Diffusion coefficient of an exclusion process with neighbour-dependent hopping

Each site of an infinite chain is empty (0) or holds a particle (1). Strings of adjacent sites change at these rates:
0100 ⇌ 0010: 1 both ways
0101 ⇌ 0011: 2 both ways
1100 ⇌ 1010: 2 both ways
1101 ⇌ 1011: 1 both ways
In equilibrium the sites are independent, and 0, 1 have probabilities 1/4, 3/4. Particles are conserved, so there is no gap: if nothing else is conserved, hydrodynamics predicts that a wave of small wave number k relaxes at the rate Dk². Bound the Green–Kubo coefficient D.

Bounds are rounded outwards (lower ones down, upper ones up). Percentages come from the printed bounds, and the one after “at least” is rounded down.

The density is 3/4, and the particle number's variance per site is χ = 3/16. By the Varadhan–Spohn formula, Dχ is the infimum of ΣPc(d + δG)². The sum is over the forward moves, of probability P, rate c and particle displacement d, and δG is the change in any weighted count G of local patterns. G = 0 gives Dχ ≤ (3/256) + (9/256)(2) + (9/256)(2) + (27/256) = 33/128, so D ≤ 11/8.

Upper bounds. Let N count a pattern, with * for any site. Scaling one count optimally removes b²/A, where b = ΣPc·d·δG and A = ΣPc·δG². For G = N(1*11) − N(11*1), the flux Pc, in units of 1/32768, splits by (d, δG) as (1, −1): 1890, (1, 0): 5667, (1, 1): 756, (1, 2): 135. The distinct gains from a pattern of up to 4 sites that contains no 0, alone or less its mirror image:
G | b | A | D ≤
N(1*11) | −27/2048 | 729/8192 | 1.365
N(1*11) − N(11*1) | −27/1024 | 0.09723 | 1.337

Lower bounds. Take other reversible rates a, of either sign, on the same moves, such that forward minus backward rates in a window equal h(window less its last site) − h(window less its first). Then ΣPa·δG = 0 for every G, and Cauchy–Schwarz gives Dχ ≥ (ΣPad)²/Σ(Pa²/c).
With each rule padded to 4 sites, take a = 5 for 0100→0010, 4 for 0101→0011, 4 for 1100→1010, 3 for 1101→1011. Then h = 5[*1*] − [*11] + [1*1] − [11*], where brackets test a pattern. So Dχ ≥ (21/32)²/(231/128), and D ≥ 14/11.
With each rule padded to 6 sites, take a = 3 for 001000→000100, 6 for 001001→000101, 6 for 101000→100100, 9 for 101001→100101, 7 for 001010→000110, 6 for 001011→000111, 10 for 101010→100110, 9 for 101011→100111, 7 for 011000→010100, 10 for 011001→010101, 6 for 111000→110100, 9 for 111001→110101, 7 for 011010→010110, 6 for 011011→010111, 6 for 111010→110110, 5 for 111011→110111. Then h = 3[**1**] + 3[**1*1] + 4[**11*] − 4[**111] − 3[*1**1] − [*1*1*] + 4[*1*11] + 4[*11**] − 4[*111*] − 3[1**1*] + 3[1*1**] + 4[11*1*] − 4[111**]. So Dχ ≥ (81/64)²/(6.535), and D ≥ 1.307.

Optimizing over all patterns, or all such rates, within a window:
sites | independent choices of a | D ≥ | D ≤ | seconds
2 | – | – | 1.375 | <0.01
3 | – | – | 1.375 | <0.01
4 | 2 | 1.272 | 1.3369 | <0.01
5 | – | – | 1.33599 | 0.01
6 | 4 | 1.308 | 1.33557 | 0.05
7 | – | – | 1.33554 | 0.1
8 | 10 | 1.3340 | 1.33553 | 0.8
10 | 32 | 1.33532 | – | 1

So 1.33532 ≤ D ≤ 1.33553, a width of 0.016% of the upper bound. The uncorrelated estimate G = 0 is too high by at least 2.9%. With the same rates at other densities (a on 8 sites, G on 7):
density | bound from G = 0 | D ≥ | D ≤
1/4 | 1.375 | 1.334 | 1.336
1/2 | 1.500 | 1.427 | 1.431
9/10 | 1.180 | 1.170 | 1.171
27/28 | 1.069 | 1.067 | 1.068